The best order of 7 unequal screened charges in a linear harmonic trap

7 classical particles move on the x axis: 2 of kind A (charge q = 1, trap energy 0.5x²), 4 of kind B (charge q = 2, trap energy 1.5x²) and 1 of kind C (charge q = 3, trap energy x²). A pair at distance r adds qq′ exp(−r)/r. Find the order in the ground state, and enclose its energy E₀.

Bounds, including the cost of other orders, are rounded outwards (lower ones down, upper ones up), and the closest rival's energy down and its slack up. Percentages come from the printed bounds.

Clusters first. Write each trap energy as kx²/2. The k total 16, so Lagrange's identity bounds the trap energy below by Σ_pairs kk′r²/32, and each pair can be minimized alone.
pair | number | energy | best r | minimum
AA | 1 | (1/32)r² + exp(−r)/r | 1.905 | 0.1915
AB | 8 | (3/32)r² + 2 exp(−r)/r | 1.729 | 0.4855
AC | 2 | (1/16)r² + 3 exp(−r)/r | 2.092 | 0.4505
BB | 6 | (9/32)r² + 4 exp(−r)/r | 1.563 | 1.2233
BC | 4 | (3/16)r² + 6 exp(−r)/r | 1.905 | 1.1492
So E₀ ≥ 16.91. The sum of a triple's three such pair energies has the minimum (certified as below) ABA 1.313 (×4), ACA 1.368 (×1), ABB 2.566 (×12), ABC 2.366 (×8), BBB 4.589 (×4), BBC 4.226 (×6). Each pair lies in 5 triples, and dividing the total by 5 gives E₀ ≥ 20.01. The 35 clusters of 4, divided by 10, give 22.59. The 21 clusters of 5, divided by 10, give 24.82.

In a fixed order each pair energy is convex in x′ − x, so it lies above its tangent at trial positions, a constant force qq′ e⁻ʳ(1 + r)/r². The particles then decouple. With G the net force on one from the others, minimizing kx²/2 − Gx gives E ≥ E_trial − Σ (kx − G)²/(2k) for that whole order. Take AABBBBC at −2.57, −1.88, −1.14, −0.37, 0.36, 1.13, 2.24. For each later particle, a row gives the distance, the pair energy and the force on that particle.
A₁ | 0.69, 0.7269, 1.78 | 1.43, 0.3347, 0.569 | 2.2, 0.1007, 0.147 | 2.93, 0.0364, 0.049 | 3.7, 0.0134, 0.017 | 4.81, 0.0051, 0.006
A₂ | 0.74, 1.2895, 3.032 | 1.51, 0.2926, 0.486 | 2.24, 0.0951, 0.137 | 3.01, 0.0328, 0.044 | 4.12, 0.0118, 0.015
B₃ | 0.77, 2.4053, 5.529 | 1.5, 0.595, 0.992 | 2.27, 0.182, 0.262 | 3.38, 0.0604, 0.078
B₄ | 0.73, 2.6406, 6.258 | 1.5, 0.595, 0.992 | 2.61, 0.169, 0.234
B₅ | 0.77, 2.4053, 5.529 | 1.88, 0.487, 0.746
B₆ | 1.11, 1.7814, 3.386
particle | G | kx | slack
A₁ | −2.568 | −2.57 | 2.0×10⁻⁶
A₂ | −1.934 | −1.88 | 0.0015
B₃ | −3.26 | −3.42 | 0.0043
B₄ | −1.322 | −1.11 | 0.0075
B₅ | 1.161 | 1.08 | 0.0011
B₆ | 3.458 | 3.39 | 0.00077
C₇ | 4.465 | 4.48 | 5.6×10⁻⁵
The rows' pair energies sum to 1.2172 + 1.7218 + 3.2427 + 3.4046 + 2.8923 + 1.7814, and the trap adds 14.3518. The minimum for AABBBBC is therefore in [28.596, 28.612].

trial for AABBBBC | lower | upper | gap/E₀
equal spacing 0.8 from −2.7, matched to the equilibrium | 17 | 30 | 45%
equilibrium rounded to 0.1 | 25.4 | 28.8 | 12%
equilibrium rounded to 0.01 | 28.596 | 28.612 | 0.056%
equilibrium rounded to 0.001 | 28.610953 | 28.611013 | 0.00021%
Measured from the final upper bound, the cluster bounds leave 41%, 30%, 21% and 13%.

The closest rival, ABBBBAC, taken at −2.38, −1.48, −0.68, 0.06, 0.8, 1.49, 2.38, has the unbalanced forces −0.017, 0.028, 0.066, −0.093, 0.149, −0.093, −0.01, so it can't go below its energy less its slack, 29.007 − 0.011 = 28.996. Certifying all 54 orders (up to reflection) at their equilibria, in interval arithmetic, took 0.1 s. The table has the lowest 14 and the highest two.
rank | order | spacings | E, at least
1 | AABBBBC | 0.69, 0.74, 0.76, 0.73, 0.77, 1.11 | 28.611009
2 | ABBBBAC | 0.90, 0.80, 0.74, 0.74, 0.68, 0.89 | 29.007
3 | ABBBBCA | 0.90, 0.80, 0.74, 0.75, 0.98, 0.96 | 29.306
4 | ABABBBC | 0.89, 0.63, 0.61, 0.73, 0.77, 1.10 | 29.494
5 | ABBBABC | 0.90, 0.80, 0.73, 0.59, 0.61, 1.09 | 29.66
6 | ABBABBC | 0.90, 0.79, 0.58, 0.58, 0.76, 1.10 | 29.79
7 | BABBBAC | 0.67, 0.64, 0.73, 0.74, 0.68, 0.89 | 30.30
8 | BBBBAAC | 0.85, 0.75, 0.73, 0.62, 0.52, 0.86 | 30.45
9 | ACBBBAB | 0.96, 0.98, 0.74, 0.73, 0.64, 0.67 | 30.60
10 | ACABBBB | 0.95, 0.79, 0.63, 0.73, 0.75, 0.85 | 30.70
11 | BBABBAC | 0.84, 0.59, 0.58, 0.73, 0.68, 0.89 | 30.79
12 | BBBABAC | 0.85, 0.74, 0.58, 0.58, 0.67, 0.88 | 30.83
13 | BAABBBC | 0.65, 0.48, 0.60, 0.72, 0.76, 1.10 | 30.87
14 | AACBBBB | 0.67, 0.81, 0.91, 0.73, 0.75, 0.85 | 30.97
53 | BBACABB | 0.82, 0.57, 0.66, 0.66, 0.57, 0.82 | 35.73
54 | BBAACBB | 0.82, 0.56, 0.44, 0.65, 0.81, 0.82 | 35.76
The first equilibrium's energy is at most 28.611010. So 28.611009 ≤ E₀ ≤ 28.611010, and the ground state is AABBBBC. Any inequivalent order costs at least 0.39 more, about 1.4% of E₀.